Closed-form bounds for a C₂₂H₁₆ hydrocarbon with four hexagons in the Hubbard model

The molecule is C₂₂H₁₆, with the SMILES C=Cc1ccc2c(c1)c(-c1ccccc1)cc1ccccc12. Its 22 carbons, numbered in that order, have one π orbital each, and the 25 bonds are 1–2–…–8, 9–10–…–15, 16–17–…–22, 3–8, 6–22, 7–9, 9–16, 10–15 and 17–22. The Hamiltonian is H = −t Σ hᵢⱼ + U Σ nᵢ↑nᵢ↓, where hᵢⱼ = Σσ (c†ᵢσ cⱼσ + h.c.) hops along a bond. Here t = 1 and U = 1, so energies are in units of t.

We bracket E₀, the lowest energy of this finite lattice model with 22 π electrons, from the bond graph and its spectrum. Working figures are rounded, while bounds come from interval arithmetic.

Bounds are rounded outwards (lower ones down, upper ones up), and working figures to the nearest. Gaps and percentages come from the printed bounds, and a percentage after “at least” is rounded down.

The graph is bipartite, with the 11 atoms 1, 3, 5, 7, 10, 12, 14, 16, 18, 20 and 22 on one sublattice and 11 on the other, so by Lieb's theorem the ground state has spin 0. Its adjacency matrix A has no zero eigenvalues, and the eigenvalues are ±x, where y = x² solves y¹¹ − 25y¹⁰ + 265y⁹ − … − 100 = 0. So x = 2.5104, 2.1177, 2.0452, 1.6490, 1.4931, 1.2042, 1 (three times), 0.6122 and 0.5067. Dropping the repulsion gives E₀ ≥ −2Σx ≥ −30.278.

Langer and Mattis's bound splits H − 5.5 by spin, into two copies of Tσ + 0.25Σsᵢ(nᵢσ − ½), where Tσ is one spin's hopping and sᵢ = 2nᵢ,−σ − 1 = ±1 is conserved. With s the diagonal matrix of those signs, each is at least −½tr√(A² + 0.0625 − 0.25(As + sA)). Changing sign on one sublattice reverses only the last term, so by concavity it can be dropped:
E₀ ≥ 5.5 − tr√(A² + 0.0625) ≈ 5.5 − 2(2.5228 + 2.1324 + 2.0604 + 1.6678 + 1.5139 + 1.2299 + 3×1.0308 + 0.6613 + 0.5650) = −25.3918, and the certified bound is E₀ ≥ −25.392.

Counting closed walks avoids the eigenvalues. From tr A² = 50, Jensen's inequality gives E₀ ≥ 5.5 − 22√(25/11 + 0.0625) ≥ −28.120. The graph has 25 bonds, 35 two-bond paths, 50 three-bond paths, seven three-armed stars and four 6-cycles, so tr A⁴ = 2×25 + 4×35 = 190 and tr A⁶ = 2×25 + 12×35 + 6×50 + 12×7 + 12×4 = 902. The Gauss rule with these moments of y = x² has nodes at the roots of 70y² − 431y + 375, 1.0487 and 5.1085, with weights 15.3669 and 6.6331. It can only overestimate √(y + 0.0625), whose fourth derivative is negative, so E₀ ≥ −25.783, which recovers 86% of the 2.728 that Jensen lost.

From above, the free determinant has double occupancy 1/4 on each atom, so E₀ ≤ 5.5 − 2Σx ≤ −24.777.

The free determinant Φ can also be mixed with Σ(nᵢ↑ − ½)(nᵢ↓ − ½)Φ. Φ's bond orders pᵢⱼ = (sign A)ᵢⱼ are 0.909 (1–2), 0.409 (2–3), 0.571 (3–4), 0.642 (3–8), 0.715 (4–5), 0.582 (5–6), 0.542 (6–7), 0.461 (6–22), 0.598 (7–8), 0.464 (7–9), 0.386 (9–10), 0.714 (9–16), 0.613 (10–11), 0.678 (11–12), 0.659 (12–13), 0.520 (16–17), 0.571 (17–18), 0.535 (17–22), 0.707 (18–19), 0.622 (19–20), 0.700 (20–21) and 0.591 (21–22) up to symmetry. Before rounding, they have Σp⁴ = 4.151 over all pairs and Σp³ = 6.104 over bonds. By Wick's theorem the new state has norm² v = (22 + 2×4.151)/16 = 1.894, and lies (30.277 + 2×6.104)/(4v) = 5.608 above Φ. This two-state mixture has about −24.777 + 2.804 − √(2.804² + v), and gives E₀ ≤ −25.096.

With the two-state mixture, −25.392 ≤ E₀ ≤ −25.096, a gap of 1.2% of that state's binding energy from separate atoms. A matrix-product state of bond dimension 200 reaches −25.131, so at least 11% of that gap is on the upper side. Redoing the closed-form constructions at other U gives:

U | E₀ ≥ | ≤ free determinant | ≤ two-state mixture | gap to the best of these
0.25 | −28.942 | −28.902 | −28.923 | 0.066%
0.5 | −27.684 | −27.527 | −27.610 | 0.27%
2 | −21.599 | −19.277 | −20.402 | 5.9%
3 | −18.639 | −13.777 | −15.963 | 17%
4 | −16.296 | −8.277 | −11.650 | 40%